Two fermions and an impurity in a one-dimensional trap

Two identical fermions A of mass 1 and an atom B of mass 2 move on a continuous line, each in a harmonic trap with ħ = ω = 1. Pairs repel by gδ(x − x′), with g(AB) = 2. E is the third level of even parity of the internal motion, without the centre of mass's ½.

Bounds are rounded outwards (lower ones down, upper ones up). Gaps come from the printed numbers.

In mass-scaled coordinates this is a plane oscillator, where a pair of reduced mass μ makes a δ line of strength γ = g√μ: 2√(2/3) = 1.6330 for AB. Each ordering fills a wedge of angle φ, with cos²φ = (1/2) × (2/3)/1² = 1/3 (54.736°) for AAB and cos²φ = (2/3) × (2/3)/2² = 1/9 (70.529°) for ABA. Free levels are 3, 5, 5, 7, 7, 7, 9, 9, …, and hard cores on all three pairs give 3 + 180°/54.736° in AAB, so 5 ≤ E ≤ 6.289.

In the free states with (3, 1) and (1, 3) quanta along and across AA, √π V = 2 × 1.6330 × [[26/81, 16/81], [16/81, 41/81]] ≈ [[1.048, 0.645], [0.645, 1.653]], with eigenvalues 0.638 and 2.063, so first order estimates 5 + 2.063/√π = 6.164.

Weinstein weakens each line by letting it act on only n Hermite modes. With G their free resolvent, each negative eigenvalue of 1/γ + G(ε) is a level lifted above ε. Take ε = 5.25 and the mode exp(−x²/2), which leaves 4.75 for the motion across. On one line G = Γ(−2.125)/2Γ(−1.625) = −0.7812. Between lines √π G = Σⱼ C(2j, j) 4⁻ʲ cos²ʲφ/(2j + 1 − ε):
AB and the other AB: −1/4.25 − (1/18)/2.25 − (1/216)/0.25 + (5/11664)/1.75 + 4.17×10⁻⁵/3.75 + …, so the whole series gives G = −0.1570.
On the normalized difference of the AB modes, 1/γ + G = 0.6124 − 0.7812 + 0.1570 ≈ −0.012. Of three free levels under 5.25, two can stay, so E ≥ 5.25. At 5.3, 0.134 lifts zero of three, too few.

Rayleigh–Ritz with polynomials in each wedge's polar coordinates gives upper bounds. Gaps are relative to the shift from 5, about 0.692.
n | trial functions | lower | upper | gap | time
1 | hard cores | 5.25 | 6.29 | 150% | 40 ms
2 | hard cores | 5.39 | 6.29 | 130% | 30 ms
4 | 36 | 5.6919 | 5.6961 | 0.61% | 30 ms
8 | 78 | 5.6921227 | 5.6921267 | 0.00058% | 40 ms
16 | 170 | 5.69212631 | 5.69212654 | 3.3×10⁻⁵% | 50 ms
So 5.69212631 ≤ E ≤ 5.69212654.

The same methods enclose the other low levels of this symmetry.
level | free | bounds (lower at n = 8) | all cores hard
lowest | 3 | [3.723664, 3.723666] | 1 + 180°/54.736° ≈ 4.289 in AAB
second | 5 | [5.350992, 5.350993] | 1 + 360°/70.529° ≈ 6.104 in ABA
fourth | 7 | [7.175558, 7.175559] | 1 + 360°/54.736° ≈ 7.577 in AAB
fifth | 7 | [7.321594, 7.321596] | 3 + 360°/70.529° ≈ 8.104 in ABA
sixth | 7 | [7.666046, 7.666059] | 5 + 180°/54.736° ≈ 8.289 in AAB

Scaling all couplings:
g(AB) | lower at n = 16 | upper
0.2 | 5.1100159 | 5.1100160
1 | 5.4423941 | 5.4423942
4 | 5.9329207 | 5.9329213
20 | 6.2113120 | 6.2113130